Gap of an XYZ ferromagnet at its factorizing field on the checkerboard lattice

Spins ½ sit on the checkerboard lattice (each site has 4 axial bonds and 2 diagonal bonds). H sums a term h over the bonds: P + Q on axial bonds and (1/2)P + (1/2)Q on diagonal bonds, where P projects on 3|↑↑⟩ − 5|↓↓⟩ and Q on the singlet. Bound the least nonzero level Δ in the limit of large tori.

All bounds are rounded outwards (lower ones down, upper ones up). The percentage width comes from the printed bounds.

In Pauli matrices, h = 1/2 − (8/17)XX′ − (1/34)YY′ − (2/17)(Z + Z′) on axial bonds and h = 1/4 − (4/17)XX′ − (1/68)YY′ − (1/17)(Z + Z′) on diagonal bonds. The two uniform products of |↑⟩ ± (√15/5)|↓⟩ have zero energy, and overlap by 1/4 per site. This H also governs the second moments of a random circuit of Haar gates on sites of dimension 4.

Upper bounds. Call one ground state's spin 0 and the orthogonal spin 1. Then h on axial bonds gives 01 the energy 16/17 and 11 the energy 2/17, with amplitude −1/17 for 01 ↔ 10 and −√15/17 for 01 ↔ 11; h on diagonal bonds gives 01 the energy 8/17 and 11 the energy 1/17, with amplitude −1/34 for 01 ↔ 10 and −√15/34 for 01 ↔ 11. Waves of a few flips become orthogonal to both ground states on large tori. One flip spread evenly over all sites costs 4 × 15/17 + 2 × 15/34 = 75/17. The normalized uniform waves of one flip, two on axial bonds and two on diagonal bonds have the matrix [[75/17,−2√30/17,−√15/17], [−2√30/17,129/17,−2√2/17], [−√15/17,−2√2/17,145/17]], whose lowest level gives Δ ≤ 4.28. Bloch waves of all configurations within 1, 2 moves of one flip (8, 46 per cell, 0.05 s) give 4.28, 4.27, and 95.2% of the best one's weight is on single flips. Allowing up to 4 moves gains nothing in the first 3 digits.

Lower bounds come from H² ≥ γH. In H², products of disjoint bonds are ≥ 0, and adjacent ones obey {h,h′} ≥ −c(h + h′), with c set by the worse parity sector of three spins:
axial then axial, on ↑↑↑, ↓↓↑, ↓↑↓, ↑↓↓: h + h′ = [[18,−15,0,−15], [−15,42,−17,0], [0,−17,34,−17], [−15,0,−17,42]]/34, {h,h′} = [[81,−195,255,−195], [−195,425,−357,257], [255,−357,289,−357], [−195,257,−357,425]]/578, c = 4/17
axial then diagonal, on ↑↑↑, ↓↓↑, ↓↑↓, ↑↓↓: h + h′ = [[27,−30,0,−15], [−30,67,−17,0], [0,−17,51,−34], [−15,0,−34,59]]/68, {h,h′} = [[81,−195,255,−195], [−195,425,−357,257], [255,−357,289,−357], [−195,257,−357,425]]/1156, c = 2√2/17 ≤ 0.167
diagonal then diagonal, on ↑↑↑, ↓↓↑, ↓↑↓, ↑↓↓: h + h′ = [[18,−15,0,−15], [−15,42,−17,0], [0,−17,34,−17], [−15,0,−17,42]]/68, {h,h′} = [[81,−195,255,−195], [−195,425,−357,257], [255,−357,289,−357], [−195,257,−357,425]]/2312, c = 2/17
Also h² = h on axial bonds and h² = (1/2)h on diagonal bonds. So the weakest bonds, the axial ones, are left with γ = 1 − 4 × 0.167 − 6 × 4/17 ≈ −1.1, which proves nothing.

Knabe's argument squares the star of bonds at each site, which counts each adjacent pair once and each h² twice. The star of 6 has gap ≥ 0.466. Then the weakest bonds, the axial ones, are left with γ = 0.466 + 0.466 − 1 ≈ −0.068, which proves nothing.
The triangles of bonds have gap (111 − √881)/68 ≥ 1.195. Square each instead, correct the count of h², and pay c for the adjacent pairs left over. Then the weakest bonds, the axial ones, are left with γ = 2 × 1.195 − 1 − 2 × 0.167 − 4 × 4/17, and Δ ≥ 0.114.

A semidefinite program instead splits H² − γH, sharing out its nearby products and each P and Q among clusters so that every cluster's operator is ≥ 0:
clusters added | shapes so far | unknown weights | Δ ≥ | seconds
three connected sites | 5 | 14 | 0.495 | 0.04
a site with its neighbours and all their mutual bonds | 6 | 44 | 1.72 | 0.2
loops of 3, 4 and 8 sites | 8 | 58 | 2.73 | 0.9
all connected sets of 4 | 23 | 198 | 2.73 | 1
all connected sets of 5 | 78 | 1101 | 3.92 | 4
Without the products of disjoint bonds, the last row would give 1.56.

So 3.92 ≤ Δ ≤ 4.27, a width of 8.2% of the upper bound.